Certifying the spin gap of the cyclopentadienyl anion in the Pariser–Parr–Pople model

The neutral parent is C₅H₅, with the SMILES [CH]1C=CC=C1. Its five carbons, numbered in that order, have one π orbital each, and the five bonds are 1–2–3–4–5 and 1–5. The Hamiltonian is H = −t Σ hᵢⱼ + U Σ nᵢ↑nᵢ↓ + Σ Vᵢⱼ(nᵢ − 1)(nⱼ − 1), where hᵢⱼ = Σσ (c†ᵢσ cⱼσ + h.c.) hops along a bond. Here t = 2.4 eV and U = 11.26 eV. The geometry is idealized as flat, with bonds of 1.4 Å and regular rings. The last sum has each pair of atoms once. At r Å apart, Vᵢⱼ is Ohno's form U/√(1 + (Ur/14.4)²) rounded to 0.01 eV, which at the shortest distances gives 7.59 eV at 1.40 Å and 5.54 eV at 2.265 Å.

For six π electrons in this finite lattice model, E(S) is the lowest energy with total spin S. Which spin lies lowest, and by how much?

Bounds are rounded outwards (lower ones down, upper ones up, after a tiny safety margin that can shift even round values). Gaps and percentages come from the rounded numbers.

The Hückel levels are −4.800, −1.483 (twice) and 3.883 (twice) eV, so six free electrons close a shell below a gap of 5.366 eV.

S | multiplets | free electrons | E(S) ≤ (numerical eigenvector)
0 | 50 | −15.53 | −1.960
1 | 45 | −10.17 | 2.780
2 | 5 | −4.80 | 6.461

The trial states suggest Δ = E(1) − E(0) ≈ 4.740 eV, but a positive lower bound on Δ needs a lower bound on E(1) above −1.960 eV. We minimize ⟨H⟩ over moments for which ⟨A†B⟩ is a positive semidefinite matrix, and verify the dual solution in interval arithmetic. The sector enters as ⟨A†Z⟩ = 0 for Z = Σnᵢ − 6 and the total Sᶻ − S and S⁺, which annihilate a multiplet's top state. Operators that lead to an impossible sector are set to annihilate the state. Moments are averaged over the 10 permutations of the atoms that preserve H. Rung 0 draws A and B from 1, cᵢσ, nᵢ, nᵢ↑nᵢ↓, cᵢ↑cᵢ↓ and the spins Sᵢ, and each later rung adds a family, all together with adjoints, spin-rotated images and i ↔ j.

rung | added | moments | seconds | E(0) ≥ | E(1) ≥ | Δ ≥ | Δ ≤
0 | – | 14 and 23 | 0.1 | −5.190 | 0.176 | 2.136 | 7.970
1 | nᵢ↓cᵢ↑ on the 5 atoms | 18 and 31 | 0.2 | −3.513 | 0.557 | 2.517 | 6.293
2 | c†c and cc on all 10 pairs (the D, Q and G conditions) | 40 and 81 | 0.4 | −1.999 | 2.578 | 4.538 | 4.779
3 | Sᶻᵢcⱼ↑ + S⁻ᵢcⱼ↓ on the 5 bonds | 48 and 97 | 0.5 | −1.999 | 2.578 | 4.538 | 4.779
4 | nᵢcⱼ↑ on the 5 bonds | 61 and 124 | 0.6 | −1.999 | 2.578 | 4.538 | 4.779
5 | c†ⱼ↓cᵢ↑cᵢ↓ on the 5 bonds | 78 and 158 | 0.9 | −1.979 | 2.589 | 4.549 | 4.759
6 | Sᶻᵢcₖ↑ + S⁻ᵢcₖ↓ on the 5 pairs i, k two bonds apart | 91 and 194 | 1.3 | −1.974 | 2.599 | 4.559 | 4.754
7 | the spin-½ parts of c†cc, one factor per atom, on the 5 connected triples | 126 and 289 | 4.0 | −1.961 | 2.725 | 4.685 | 4.741

Rung 0 is the first to prove Δ > 0, and the last bracket is 1.2% as wide as the expected gap. For the other spins, a certified diagonalization gives E(2) ≥ 6.459 eV. So the ground state is a singlet, and these bounds put every other spin at least 4.685 eV higher. Here the sectors are small enough for verified Cholesky factorizations of H − E. With the numerical eigenvectors they give −1.9603 ≤ E(0) ≤ −1.9602 eV and 2.7794 ≤ E(1) ≤ 2.7795 eV, so 4.7396 ≤ Δ ≤ 4.7398 eV. The differences of each rung's two lower bounds, 4.070, 4.577, 4.577, 4.577, 4.568, 4.573 and 4.686 eV from rung 1 on, are only estimates. At rung 7, a rotation-invariant mixture with only ⟨S²⟩ ≥ 2 has 126 moments and gives E(1) ≥ 0.827 eV, a loss of 1.898 eV. Keeping Sᶻ = 1 but dropping the condition on S⁺ gives 2.724 eV, a loss of 0.001 eV.

Some uncertified moments at rung 7, beside the symmetry-averaged trial states', are:

moment | S = 0, optimum | S = 0, trial | S = 1, optimum | S = 1, trial
⟨Sᶻ₁⟩ | 0.000 | 0.000 | 0.200 | 0.200
⟨h₁₂⟩ | 1.258 | 1.259 | 0.803 | 0.808
electrons per orbital at −4.800 | 1.990 | 1.990 | 1.932 | 1.919
electrons per orbital at −1.483 | 1.968 | 1.968 | 1.506 | 1.522
electrons per orbital at 3.883 | 0.037 | 0.037 | 0.528 | 0.519

For the plain Hubbard model on the same graph, in units of t, the first rungs give these lower bounds on Δ.

model | E(0) ≤ | E(1) ≤ | difference | rung 1 | rung 2 | rung 3 | rung 4 | rung 5 | rung 6 | rung 7
Hubbard, U = 1t | −4.743 | −2.710 | 2.033 | 1.665 | 2.030 | 2.030 | 2.030 | 2.030 | 2.030 | 2.032
Hubbard, U = 2t | −3.148 | −1.319 | 1.829 | 1.178 | 1.820 | 1.820 | 1.820 | 1.820 | 1.820 | 1.824
Hubbard, U = 4t | −0.286 | 1.183 | 1.469 | 0.486 | 1.435 | 1.435 | 1.435 | 1.435 | 1.435 | 1.446